Moment hierarchy for the transverse-field Ising ferromagnet on a modulated square lattice, J = (−0.6, −1), h = 3.5

Spins 1/2 with Pauli matrices X, Y, Z sit on an infinite square lattice with a periodic pattern of couplings. Its 2D cell has three sites (A1, A2, B), and A2(−1,0) is A2 shifted by (−1,0) cells. Each cell's six bonds form two symmetry classes:
class 1, J₁ = −0.6: A1–A2, A1–A2(−1,0) (making chains)
class 2, J₂ = −1: A1–B(0,1), A1–B(−1,1), A2–B, A2–B(1,0) (making one-dimensional strands)
H = Σ J ZᵢZⱼ − h Σ Xᵢ counts each bond once, with h = 3.5. Bound the ground-state energy per site, e.

Bounds and proved ranges are rounded outwards (lower ends down, upper ends up). Gaps and percentages come from the printed numbers.

Let z₁, z₂ be the means of ⟨ZZ⟩ over each class and x(A), x(B) those of ⟨X⟩ over each letter's sites. Then e = −0.4 z₁ − (4/3)z₂ − (7/3)x(A) − (7/6)x(B). A site's X term anticommutes with its half of its bonds, of norm 1.6 at an A site and 2 at a B site. Their squares add, so e ≥ −(2/3)√(3.5² + 1.6²) − (1/3)√(3.5² + 2²) ≥ −3.9093.

Any state bounds e from above. These repeat a unit along the given cell vectors, perhaps with commuting or disjoint gates on top, so that interval arithmetic can evaluate them on the infinite lattice.
optimized unit | repeated by | e ≤
three unentangled spins | (1,0) (0,1) | −3.5 + 10⁻⁶
three spins with 6 commuting gates exp(−iθSᶻSᶻ), one a bond, in local axes | (1,0) (0,1) | −3.6081
one 15-site cluster | (3,−1) (2,1) | −3.5888
one 15-site cluster joined by three 4-site gates | (3,−1) (2,1) | −3.6098

The matrix ⟨P†Q⟩ over any list of operators is positive semidefinite in every state. A ground state averaged over symmetries keeps its energy, so entries can be equated under translations and 4 point operations, and many vanish or coincide by spin symmetries and time reversal. Optimizing over the remaining entries, or moments, is a semidefinite program, whose dual certificate is verified in interval arithmetic. Lists are centred on A1 and B, with 1 included, and reach is the sum of an operator's sites' distances from the centre, in bonds. For example, with A1, A2, B(0,1), A2(−1,0) as sites 0 to 3, the matrix's real part includes
P \ Q | Z₀ | Z₁ | Z₂ | Z₃ | iY₀
Z₀ | 1 | z₁ | z₂ | z₁ | x(A)
Z₁ | z₁ | 1 | ⟨Z₁Z₂⟩ | ⟨Z₁Z₃⟩ | 0
Z₂ | z₂ | ⟨Z₁Z₂⟩ | 1 | ⟨Z₂Z₃⟩ | 0
Z₃ | z₁ | ⟨Z₁Z₃⟩ | ⟨Z₂Z₃⟩ | 1 | 0
iY₀ | x(A) | 0 | 0 | 0 | 1

rung | operators added (how many at each centre) | moments | e ≥ | relative gap to −3.6098 | uncertified z₁, z₂, x(A), x(B) | seconds
1 | X, Y, Z to reach 1 (15+15); H's own bond strings to reach 1 (4+4) | 35 | −3.6787 | 1.9% | 0.22, 0.28, 0.93, 0.91 | <0.1
2 | X, Y, Z to reach 2 (39+39) | 98 | −3.6308 | 0.58% | 0.14, 0.20, 0.95, 0.93 | <0.1
3 | other Pauli strings on bonds to reach 1 (32+32) | 218 | −3.6265 | 0.46% | 0.13, 0.18, 0.96, 0.94 | <0.1
4 | products of spins two steps apart to reach 2 (126+126) | 1053 | −3.6256 | 0.44% | 0.13, 0.18, 0.96, 0.94 | 0.8
5 | three-spin products to reach 2 (162+162) | 1110 | −3.6254 | 0.43% | 0.13, 0.18, 0.96, 0.94 | 1
6 | X, Y, Z to reach 3 (75+75) | 2799 | −3.6210 | 0.31% | 0.11, 0.17, 0.96, 0.95 | 6
Three-spin products live on connected triples.

Starting from rung 5's −3.6254, each group of operators is either dropped or extended by one shell, and the extensions' gains were used to choose rung 6:
operators | e ≥ if dropped | next reach (how many) | moments | e ≥ if extended
X, Y, Z | −3.6255 | 3 (75+75) | 2799 | −3.6210
H's own bond strings | −3.6254 | 3 (16+16) | 1505 | −3.6254
other Pauli strings on bonds | −3.6255 | not run | – | –
products of spins two steps apart | −3.6257 | not run | – | –
three-spin products | −3.6256 | not run | – | –
Of the extensions that were run, that of X, Y, Z gains most, 0.0044 or 28% of that rung's gap.

Rung 6 raises the −3.9093 found by hand to −3.6210, with a separate certificate that isn't printed. So −3.6210 ≤ e ≤ −3.6098, which is 0.1098 to 0.1210 below the unentangled state's −3.5. Quantum Monte Carlo on 924 sites at temperature 1/10 gives an uncertified −3.6192 ± 0.0011. Minimizing and maximizing a mean under rung 5 and e ≤ −3.6098 bounds it too.
symmetry-averaged mean | rung 6, uncertified | best trial state | proved range
z₁ | 0.110 | 0.059 | 0.025 to 0.231
z₂ | 0.168 | 0.154 | 0.106 to 0.266
x(A) | 0.963 | 0.971 | not run
x(B) | 0.949 | 0.955 | 0.884 to 0.980
ZZ on A1–B (2 steps) | 0.056 | not run | −0.037 to 0.198
ZZ on A1–A1(1,0) (2 steps) | 0.060 | not run | −0.025 to 0.195
ZZ on A1–A1(0,1) (3 steps) | 0.031 | not run | −0.070 to 0.181
ZZ on A1–A2(1,0) (3 steps) | 0.029 | not run | not run
ZZ on A1–A2(0,−1) (4 steps) | 0.035 | not run | not run

At other values of h, rung 5 and a state with commuting gates, its repeating unit and angles chosen afresh for each row, give these bounds, beside the rung's uncertified means:
h | e ≥ | e ≤ | relative gap | z₁ | z₂ | x(A) | x(B) | ZZ on A1–B
0.5 | −1.7699 | −1.7698 | 0.0057% | 0.98 | 0.98 | 0.16 | 0.13 | 0.98
1.5 | −2.0702 | −2.0656 | 0.22% | 0.77 | 0.80 | 0.48 | 0.42 | 0.79
2.5 | −2.7166 | −2.6800 | 1.4% | 0.33 | 0.39 | 0.84 | 0.80 | 0.32
4.5 | −4.5924 | −4.5853 | 0.15% | 0.08 | 0.12 | 0.98 | 0.97 | 0.04
5.5 | −5.5740 | −5.5703 | 0.066% | 0.06 | 0.10 | 0.99 | 0.98 | 0.02
7.5 | −7.5534 | −7.5519 | 0.020% | 0.04 | 0.07 | 0.99 | 0.99 | 0.01